A one-dimensional mixture of three Bose gases and one Fermi gas with contact repulsion

Spinless particles fill an infinite line, with ħ = 1, total density 1 and pair potentials λc δ(x − x′). We bound the ground-state energy per particle, E, at λ = 0.02, 0.1, 0.5 and 10.

Species | Density | Mass | c with A | c with B | c with C | c with D
A (boson) | 0.5 | 1 | 3 | 2 | 4 | 1
B (boson) | 0.1 | 2 | 2 | 3 | 1 | 3
C (boson) | 0.1 | 5 | 4 | 1 | 5 | 4
D (fermion) | 0.3 | 2 | 1 | 3 | 4 | –

Bounds on E and e(γ) are rounded outwards (lower ones down, upper ones up). Gaps come from the printed numbers.

A Lieb–Liniger gas of density n, inverse mass μ and coupling g has the energy density μn³e(γ)/2, with γ = g/(μn). Here e rises from γ at weak coupling to π²/3, and is enclosed from its integral equation, at the unrounded γ. The lowest state of any symmetry is bosonic, so this is a lower bound for any set of species that share μ and g. Split H into such pieces, where the μ's of those that hold a species add to at most its 1/mass, and the g's of those that hold a pair to at most its λc. The pieces' energies add to a lower bound. Like fermions never meet, so their coupling counts as ∞.

λ | Piece | n | μ | g | γ | e(γ) ≥ | Energy
0.02 | ABCD | 1 | 0.028 | 0.02 | 0.714 | 0.4906 | 0.00687
0.02 | AB | 0.6 | 0.466 | 0.02 | 0.0715 | 0.06374 | 0.00321
0.02 | AC | 0.6 | 0.155 | 0.02 | 0.215 | 0.1757 | 0.00294
0.02 | BD | 0.4 | 0.006 | 0.02 | 8.33 | 2.177 | 0.00042
0.02 | CD | 0.4 | 0.017 | 0.06 | 8.82 | 2.220 | 0.00121
0.02 | D | 0.3 | 0.449 | ∞ | ∞ | 3.289 | 0.01994
So E ≥ 0.0345. Unused coupling: AC 0.04, BD 0.02.
0.1 | ABCD | 1 | 0.11 | 0.1 | 0.909 | 0.5938 | 0.03266
0.1 | AB | 0.6 | 0.36 | 0.1 | 0.463 | 0.3430 | 0.01334
0.1 | AC | 0.6 | 0.033 | 0.021 | 1.06 | 0.6684 | 0.00238
0.1 | BD | 0.4 | 0.0273 | 0.1 | 9.16 | 2.247 | 0.00196
0.1 | CD | 0.4 | 0.055 | 0.3 | 13.6 | 2.515 | 0.00443
0.1 | A | 0.5 | 0.497 | 0.079 | 0.318 | 0.2483 | 0.00771
0.1 | C | 0.1 | 0.002 | 0.079 | 395 | 3.256 | 3×10⁻⁶
0.1 | D | 0.3 | 0.3077 | ∞ | ∞ | 3.289 | 0.01366
So E ≥ 0.0761. Unused coupling: AC 0.279, BD 0.1.
0.5 | ABCD | 1 | 0.2 | 0.498 | 2.49 | 1.208 | 0.1208
0.5 | ABD | 0.9 | 0.0014 | 0.002 | 1.59 | 0.8973 | 0.0005
0.5 | AB | 0.6 | 0.27 | 0.5 | 3.09 | 1.374 | 0.0401
0.5 | BD | 0.4 | 0.0286 | 0.5 | 43.7 | 3.008 | 0.0028
0.5 | A | 0.5 | 0.5286 | 0.5 | 1.89 | 1.012 | 0.0334
0.5 | D | 0.3 | 0.27 | ∞ | ∞ | 3.289 | 0.0120
So E ≥ 0.209. Unused coupling: AC 1.502, BC 0.002, BD 0.5, CC 2.002, CD 1.502.
10 | ABCD | 1 | 0.2 | 4.5 | 22.5 | 2.778 | 0.2778
10 | ABD | 0.9 | 0.3 | 5.5 | 20.4 | 2.732 | 0.2987
10 | A | 0.5 | 0.5 | 20 | 80.0 | 3.131 | 0.0978
So E ≥ 0.674. Unused coupling: AB 10, AC 35.5, BB 20, BC 5.5, BD 20, CC 45.5, CD 35.5.

From above, a group of species shares one Lieb–Liniger wavefunction, with μ averaged over its particles and g over its pairs. Groups that overlap are independent, and add the mean field λc n n′ for each two of their species. Separate domains divide the line; n is then the density inside one, and its energy is weighted by its share.

λ | Group | Domain (share) | n | μ | g | γ | e(γ) ≤ | Energy
0.02 | ABC | 1 (1) | 0.7 | 57/70 | 29/490 | 0.104 | 0.09034 | 0.01262
0.02 | D | 1 (1) | 0.3 | 0.5 | ∞ | ∞ | 3.290 | 0.02221
Mean field adds 0.00720, so E ≤ 0.0421.
0.1 | A | 1 (0.84) | 25/42 | 1 | 0.3 | 0.504 | 0.3685 | 0.03264
0.1 | D | 1 (0.84) | 5/14 | 0.5 | ∞ | ∞ | 3.290 | 0.03147
0.1 | B | 2 (0.16) | 0.625 | 0.5 | 0.3 | 0.960 | 0.6195 | 0.00605
0.1 | C | 2 (0.16) | 0.625 | 0.2 | 0.5 | 4.00 | 1.585 | 0.00619
Mean field adds 0.02411, so E ≤ 0.1005.
0.5 | A | 1 (0.82) | 25/41 | 1 | 1.5 | 2.46 | 1.200 | 0.1115
0.5 | D | 1 (0.82) | 15/41 | 0.5 | ∞ | ∞ | 3.290 | 0.0330
0.5 | B | 2 (0.18) | 5/9 | 0.5 | 1.5 | 5.40 | 1.833 | 0.0141
0.5 | C | 2 (0.18) | 5/9 | 0.2 | 2.5 | 22.5 | 2.779 | 0.0086
Mean field adds 0.1192, so E ≤ 0.287.
10 | A | 1 (0.56) | 25/28 | 1 | 30 | 33.6 | 2.933 | 0.5845
10 | B | 2 (0.09) | 10/9 | 0.5 | 30 | 54.0 | 3.060 | 0.0944
10 | C | 3 (0.07) | 10/7 | 0.2 | 50 | 175 | 3.216 | 0.0656
10 | D | 4 (0.28) | 15/14 | 0.5 | ∞ | ∞ | 3.290 | 0.2833
So E ≤ 1.028.

Method | λ = 0.02 | λ = 0.1 | λ = 0.5 | λ = 10
E ≥, pieces of one species (0.04 s per λ) | 0.0290 | 0.0495 | 0.107 | 0.215
E ≥, pieces of up to two species (0.1 s) | 0.0323 | 0.0668 | 0.184 | 0.530
E ≥, pieces of up to three species (0.2 s) | 0.0342 | 0.0730 | 0.202 | 0.637
E ≥, pieces of up to four species (0.2 s) | 0.0345 | 0.0761 | 0.209 | 0.674
E ≤, all independent | 0.0425 | 0.1166 | 0.443 | 6.916
E ≤, one group | 1.1844 | 1.1844 | 1.185 | 1.185
E ≤, all apart | 0.0933 | 0.2083 | 0.475 | 1.028
E ≤, best grouping | 0.0421 | 0.1005 | 0.287 | 1.028
best gap/upper bound | 18% | 24% | 27% | 34%